A massless particle in a harmonic trap with a Gaussian dimple in two dimensions: local-energy bounds for a nonlocal operator

In the continuum in two dimensions (ħ = c = 1), H = |p| + V(r), where |p| = √(−∇²) and V = r²/2 − 5e^(−0.5r²). Bound the lowest level E for m = 0, |m| = 1 and |m| = 3. Gaps are relative to the kinetic energy.

Bounds are rounded outwards (lower ones down, upper ones up). Gaps come from the printed numbers.

Dividing out r^|m| turns each sector into the radial problem in D = 2 + 2|m| dimensions. The kernel of |p| is negative off the diagonal, so Barta's inequality survives: E ≥ inf L, with L = V + (|p|ψ)/ψ, for any positive ψ. Take ψ = z^h Q(z), with z = a²/(a² + r²), h = (D + 1)/2 and a polynomial Q. Since z^h is the Poisson kernel, |p| acts on it by a derivative in a, and further derivatives give |p|z^(h+j) = z^h Tⱼ(z)/a, with T₀ = 2hz − 1 and Tⱼ₊₁ = Tⱼ + [Tⱼ/2 − (1 − z)(hTⱼ + zTⱼ′)]/(h + j). For each number of terms, a is chosen anew and linear programs choose Q, which is rounded to integers, and interval arithmetic proves each infimum. The tables show L at a few radii, the Ritz upper bound from the same functions, and the gap between the two bounds.

For m = 0, D = 2, and the recursion starts with T₀ = −1 + 3z, T₁ = −1/3 − 2z + 5z², T₂ = −1/5 − 3z/5 − 3z² + 7z³ and T₃ = −1/7 − 12z/35 − 6z²/7 − 4z³ + 9z⁴.
- a = 0.8 and Q = 1 give L = V + (−5 + 15z)/4 ≥ −2.86, tightest at r ≈ 0.56. This ψ has ⟨|p|⟩ = 5/4 and ⟨V⟩ ≈ −3.6852.
- a = 1 and Q = 1 + 2z give L = V + (−5 − 3z + 30z²)/(3Q) ≥ −2.79, tightest at r ≈ 0.56.
- a = 1.5 and Q = 10 − 37z + 49z² give L = V + (−224 + 2238z − 9960z² + 10290z³)/(45Q) ≥ −2.633, tightest at r = 0.
- a = 1.2 and Q = 11 − 64z + 388z² − 168z³ give L = V + (−649 − 213z − 20100z² + 50820z³ − 22680z⁴)/(18Q) ≥ −2.6122, tightest at r ≈ 0 and 0.70.
- a = 1.5 and Q = 1 + 738z − 1367z² + 3499z³ + 3769z⁴ − 2212z⁵ give L ≥ −2.60593, tightest at r ≈ 0 and 0.65.
terms | L(0.1) | L(0.25) | L(0.5) | L(1.2) | L(2.5) | lower | upper | gap | lower bound's time
1 | −2.53 | −2.65 | −2.84 | −1.81 | 2.00 | −2.86 | −2.435 | 28% | 7 ms
2 | −2.57 | −2.65 | −2.77 | −1.93 | 1.64 | −2.79 | −2.596 | 13% | 0.2 s
3 | −2.632 | −2.632 | −2.628 | −2.616 | 2.059 | −2.633 | −2.5990 | 2.2% | 0.2 s
4 | −2.6108 | −2.6064 | −2.6072 | −2.5678 | −2.342 | −2.6122 | −2.60499 | 0.47% | 0.3 s
6 | −2.60579 | −2.60545 | −2.60566 | −2.60344 | −2.263 | −2.60593 | −2.605149 | 0.051% | 0.4 s
With up to eight terms Ritz reaches −2.605149, which leaves a gap of 0.051% of the kinetic energy, itself about 1.52.

For |m| = 1, D = 4, and the recursion starts with T₀ = −1 + 5z, T₁ = −1/5 − 2z + 7z², T₂ = −3/35 − 3z/7 − 3z² + 9z³ and T₃ = −1/21 − 4z/21 − 2z²/3 − 4z³ + 11z⁴.
- a = 1 and Q = 1 give L = V + (−1 + 5z) ≥ −1.33, tightest at r ≈ 0.63. This ψ has ⟨|p|⟩ = 2 and ⟨V⟩ ≈ −2.8897.
- a = 1.2 and Q = 1 + 3369z give L = V + (−3374 − 33665z + 117915z²)/(6Q) ≥ −1.21, tightest at r ≈ 0.66.
- a = 1.5 and Q = 8 − 38z + 63z² give L = V + (−58 + 890z − 4550z² + 5670z³)/(15Q) ≥ −1.095, tightest at r ≈ 0.66.
- a = 1.5 and Q = 1 + 969z − 4314z² + 11101z³ − 2568z⁴ − 844z⁵ give L ≥ −1.0824, tightest at r ≈ 0 and 0.74.
- With four terms the search removed under 15% of the error, so no bound is listed.
terms | L(0.15) | L(0.4) | L(0.8) | L(1.5) | L(4) | lower | upper | gap | lower bound's time
1 | −1.04 | −1.23 | −1.26 | 0.04 | 7.29 | −1.33 | −0.889 | 18% | 8 ms
2 | −1.03 | −1.14 | −1.18 | −0.32 | 4.80 | −1.21 | −1.074 | 5.5% | 0.2 s
3 | −1.061 | −1.083 | −1.091 | −1.084 | 7.892 | −1.095 | −1.0779 | 0.70% | 0.3 s
6 | −1.0818 | −1.0809 | −1.0822 | −1.0814 | 4.388 | −1.0824 | −1.08056 | 0.075% | 0.4 s
With up to eight terms Ritz reaches −1.08056, which leaves a gap of 0.075% of the kinetic energy, itself about 2.46.

For |m| = 3, D = 8, and the recursion starts with T₀ = −1 + 9z, T₁ = −1/9 − 2z + 11z², T₂ = −1/33 − 3z/11 − 3z² + 13z³ and T₃ = −5/429 − 12z/143 − 6z²/13 − 4z³ + 15z⁴.
- a = 1.2 and Q = 1 give L = V + (−5 + 45z)/6 ≥ 1.03, tightest at r ≈ 0.88. This ψ has ⟨|p|⟩ = 10/3 and ⟨V⟩ ≈ −2.0062.
- a = 1 and Q = 3 − 2z give L = V + (−25 + 279z − 198z²)/(9Q) ≥ 1.07, tightest at r ≈ 1.0.
- a = 1.5 and Q = 1 − 10z + 59z² give L = V + (−332 + 2556z − 56826z² + 151866z³)/(297Q) ≥ 1.171, tightest at r ≈ 1.0.
- a = 1.5 and Q = 46 − 301z + 730z² − 305z³ give L = V + (−80108 + 2168604z − 13797234z² + 27567540z³ − 11776050z⁴)/(3861Q) ≥ 1.2198, tightest at r ≈ 0.89 and 1.6.
- a = 1.5 and Q = 1 + 1834z − 12732z² + 51223z³ − 46506z⁴ + 13261z⁵ give L ≥ 1.22405, tightest at r ≈ 0.47 and 0.96.
terms | L(0.2) | L(0.6) | L(1.2) | L(2.5) | L(6) | lower | upper | gap | lower bound's time
1 | 1.58 | 1.17 | 1.20 | 3.48 | 17.46 | 1.03 | 1.328 | 7.9% | 7 ms
2 | 1.33 | 1.31 | 1.14 | 3.30 | 17.34 | 1.07 | 1.262 | 5.1% | 0.1 s
3 | 1.511 | 1.295 | 1.191 | 1.795 | 16.10 | 1.171 | 1.2259 | 1.4% | 0.3 s
4 | 1.2228 | 1.2240 | 1.2241 | 2.482 | 18.04 | 1.2198 | 1.22491 | 0.13% | 0.3 s
6 | 1.22540 | 1.22420 | 1.22455 | 1.530 | 15.33 | 1.22405 | 1.224705 | 0.017% | 0.4 s
With up to eight terms Ritz reaches 1.224704, which leaves a gap of 0.017% of the kinetic energy, itself about 3.79.

The step from m = 0 to |m| = 1 is between 1.5227 and 1.5254.